Masses 1, 1, 1, 10 and 10 with charges 1, 2, 2, 1 and 2 in a 2D trap, at coupling 0.2

In the 2D continuum (ħ = 1), with no exchange symmetry imposed,
H = p₁²/2 + p₂²/2 + p₃²/2 + p₄²/20 + p₅²/20 + r₁²/2 + r₂² + r₃² + r₄²/2 + r₅² + 0.4/r₁₂ + 0.4/r₁₃ + 0.2/r₁₄ + 0.4/r₁₅ + 0.8/r₂₃ + 0.4/r₂₄ + 0.8/r₂₅ + 0.4/r₃₄ + 0.8/r₃₅ + 0.4/r₄₅.
Bound the lowest energy E.

Final and intermediate bounds are rounded outwards (lower ones down, upper ones up), with their coefficients rounded in the safe direction. Gaps come from the printed bounds.

1. No repulsion. Dropping the positive repulsion leaves independent oscillators, so E ≥ (1 + √2 + √2 + √10/10 + √5/5) ≥ 4.591.

2. Tangents. By convexity in r², g/r ≥ 3g/(2d) − gr²/(2d³):
d = 1.6: 0.4/r₁₂ ≥ 0.375 − 0.098r₁₂²/2
d = 1.6: 0.4/r₁₃ ≥ 0.375 − 0.098r₁₃²/2
d = 1.4: 0.2/r₁₄ ≥ 0.2142 − 0.073r₁₄²/2
d = 1.4: 0.4/r₁₅ ≥ 0.4285 − 0.146r₁₅²/2
d = 1.5: 0.8/r₂₃ ≥ 0.8 − 0.238r₂₃²/2
d = 1.3: 0.4/r₂₄ ≥ 0.4615 − 0.183r₂₄²/2
d = 1.3: 0.8/r₂₅ ≥ 0.9230 − 0.365r₂₅²/2
d = 1.3: 0.4/r₃₄ ≥ 0.4615 − 0.183r₃₄²/2
d = 1.3: 0.8/r₃₅ ≥ 0.9230 − 0.365r₃₅²/2
d = 1.1: 0.4/r₄₅ ≥ 0.5454 − 0.301r₄₅²/2
The potential is then at least 5.5071 + Σ Kᵢⱼrᵢ·rⱼ/2, with K = [0.585, 0.098, 0.098, 0.073, 0.146; 0.098, 1.116, 0.238, 0.183, 0.365; 0.098, 0.238, 1.116, 0.183, 0.365; 0.073, 0.183, 0.183, 0.26, 0.301; 0.146, 0.365, 0.365, 0.301, 0.823].

3. A sum of squares. For symmetric B and the mass matrix M, Σ ‖(∇ⱼ + (Br)ⱼ)ψ‖²/(2mⱼ) ≥ 0 says that the kinetic energy plus r·BM⁻¹Br/2 is at least Σ Bᵢᵢ/mᵢ. B = [0.75, 0.05, 0.05, 0.06, 0.12; 0.05, 1.04, 0.11, 0.13, 0.25; 0.05, 0.11, 1.04, 0.13, 0.25; 0.06, 0.13, 0.13, 1.34, 0.59; 0.12, 0.25, 0.25, 0.59, 2.53] leaves
K − BM⁻¹B = [0.0157, −0.00078, −0.00078, −0.00012, −0.0029; −0.00078, 0.01186, −0.00124, −0.00167, 0.00058; −0.00078, −0.00124, 0.01186, −0.00167, 0.00058; −0.00012, −0.00167, −0.00167, 0.00823, 0.00047; −0.0029, 0.00058, 0.00058, 0.00047, 0.0087],
which is diagonally dominant, hence nonnegative. Dropping it, E ≥ 5.5071 + (0.75 + 1.04 + 1.04 + 1.34/10 + 2.53/10) ≥ 8.724.

4. A Gaussian trial state. In exp(−r·Cr/20), ⟨pᵢ²⟩ = Cᵢᵢ/10, and each Cartesian component has the covariance 5C⁻¹. A component of rᵢⱼ has the variance σ² = 5(C⁻¹ᵢᵢ + C⁻¹ⱼⱼ − 2C⁻¹ᵢⱼ), and ⟨1/rᵢⱼ⟩ = √(π/2)/σ. Take C = [7, 1, 1, 1, 2; 1, 9, 1, 2, 3; 1, 1, 9, 1, 3; 1, 2, 1, 12, 4; 2, 3, 3, 4, 19], whose leading minors are 7, 62, 544, 6210, 100269, with C⁻¹ = [15038, −1039, −1116, −616, −1113; −1039, 12107, −603, −1411, −1410; −1116, −603, 11898, −261, −1611; −616, −1411, −261, 9200, −1608; −1113, −1410, −1611, −1608, 6210]/100269.
Kinetic energy: 0.05(7 + 9 + 9 + 12/10 + 19/10) = 1.405
Trap: 5(15038 + 2·12107 + 2·11898 + 9200 + 2·6210)/100269 ≤ 4.2221
Repulsion: √(10026.9π)·(0.4/√29223 + 0.4/√29168 + 0.2/√25470 + 0.4/√23474 + 0.8/√25211 + 0.4/√24129 + 0.8/√21137 + 0.4/√21620 + 0.8/√21330 + 0.4/√18626) ≤ 5.8199
So E ≤ 1.405 + 4.2221 + 5.8199 = 11.447.

Result: 8.724 ≤ E ≤ 11.447. The gap is 39.7% of the trial energy's rise above step 1, 6.856.

Second case. With no exchange symmetry imposed,
H = p₁²/2 + p₂²/2 + p₃²/2 + p₄²/20 + p₅²/20 + r₁²/2 + r₂² + r₃² + r₄²/2 + r₅² + 1/r₁₂ + 1/r₁₃ + 0.5/r₁₄ + 1/r₁₅ + 2/r₂₃ + 1/r₂₄ + 2/r₂₅ + 1/r₃₄ + 2/r₃₅ + 1/r₄₅.

1. No repulsion. Dropping the positive repulsion leaves independent oscillators, so E ≥ (1 + √2 + √2 + √10/10 + √5/5) ≥ 4.59.

2. Tangents. By convexity in r², g/r ≥ 3g/(2d) − gr²/(2d³):
d = 1.8: 1/r₁₂ ≥ 0.833 − 0.172r₁₂²/2
d = 1.803: 1/r₁₃ ≥ 0.831 − 0.171r₁₃²/2
d = 5: 0.5/r₁₄ ≥ 0.15 − 0.004r₁₄²/2
d = 1.7: 1/r₁₅ ≥ 0.882 − 0.204r₁₅²/2
d = 1.8: 2/r₂₃ ≥ 1.666 − 0.343r₂₃²/2
d = 1.62: 1/r₂₄ ≥ 0.925 − 0.236r₂₄²/2
d = 1.62: 2/r₂₅ ≥ 1.851 − 0.471r₂₅²/2
d = 1.62: 1/r₃₄ ≥ 0.925 − 0.236r₃₄²/2
d = 1.63: 2/r₃₅ ≥ 1.840 − 0.462r₃₅²/2
d = 1.6: 1/r₄₅ ≥ 0.937 − 0.245r₄₅²/2
The potential is then at least 10.84 + Σ Kᵢⱼrᵢ·rⱼ/2, with K = [0.449, 0.172, 0.171, 0.004, 0.204; 0.172, 0.778, 0.343, 0.236, 0.471; 0.171, 0.343, 0.788, 0.236, 0.462; 0.004, 0.236, 0.236, 0.279, 0.245; 0.204, 0.471, 0.462, 0.245, 0.618].

3. A sum of squares. B = [0.64, 0.1, 0.1, −0.05, 0.16; 0.1, 0.83, 0.19, 0.2, 0.38; 0.1, 0.19, 0.84, 0.2, 0.36; −0.05, 0.2, 0.2, 1.29, 0.36; 0.16, 0.38, 0.36, 0.36, 1.69] leaves
K − BM⁻¹B = [0.01659, 0.00092, −0.00076, −0.00331, 0.00236; 0.00092, 0.02456, −0.00198, −0.00248, −0.00022; −0.00076, −0.00198, 0.01934, −0.00376, 0.00336; −0.00331, −0.00248, −0.00376, 0.01713, −0.00228; 0.00236, −0.00022, 0.00336, −0.00228, 0.01983],
which is diagonally dominant, hence nonnegative. Dropping it, E ≥ 10.84 + (0.64 + 0.83 + 0.84 + 1.29/10 + 1.69/10) ≥ 13.44.

4. A Gaussian trial state. Take C = [5, 1, 2, −1, 1; 1, 7, 3, 3, 4; 2, 3, 7, 2, 4; −1, 3, 2, 12, 2; 1, 4, 4, 2, 14], whose leading minors are 5, 34, 177, 1775, 19153, with C⁻¹ = [4590, −412, −1384, 702, 85; −412, 3926, −944, −739, −717; −1384, −944, 4081, −437, −735; 702, −739, −437, 1910, 13; 85, −717, −735, 13, 1775]/19153.
Kinetic energy: 0.05(5 + 7 + 7 + 12/10 + 14/10) = 1.08
Trap: 5(4590 + 2·3926 + 2·4081 + 1910 + 2·1775)/19153 ≤ 6.805
Repulsion: √(1915.3π)·(1/√9340 + 1/√11439 + 0.5/√5096 + 1/√6195 + 2/√9895 + 1/√7314 + 2/√7135 + 1/√6865 + 2/√7326 + 1/√3659) ≤ 11.392
So E ≤ 1.08 + 6.805 + 11.392 ≤ 19.28.

Result: 13.44 ≤ E ≤ 19.28. The gap is 39.8% of the trial energy's rise above step 1, 14.69.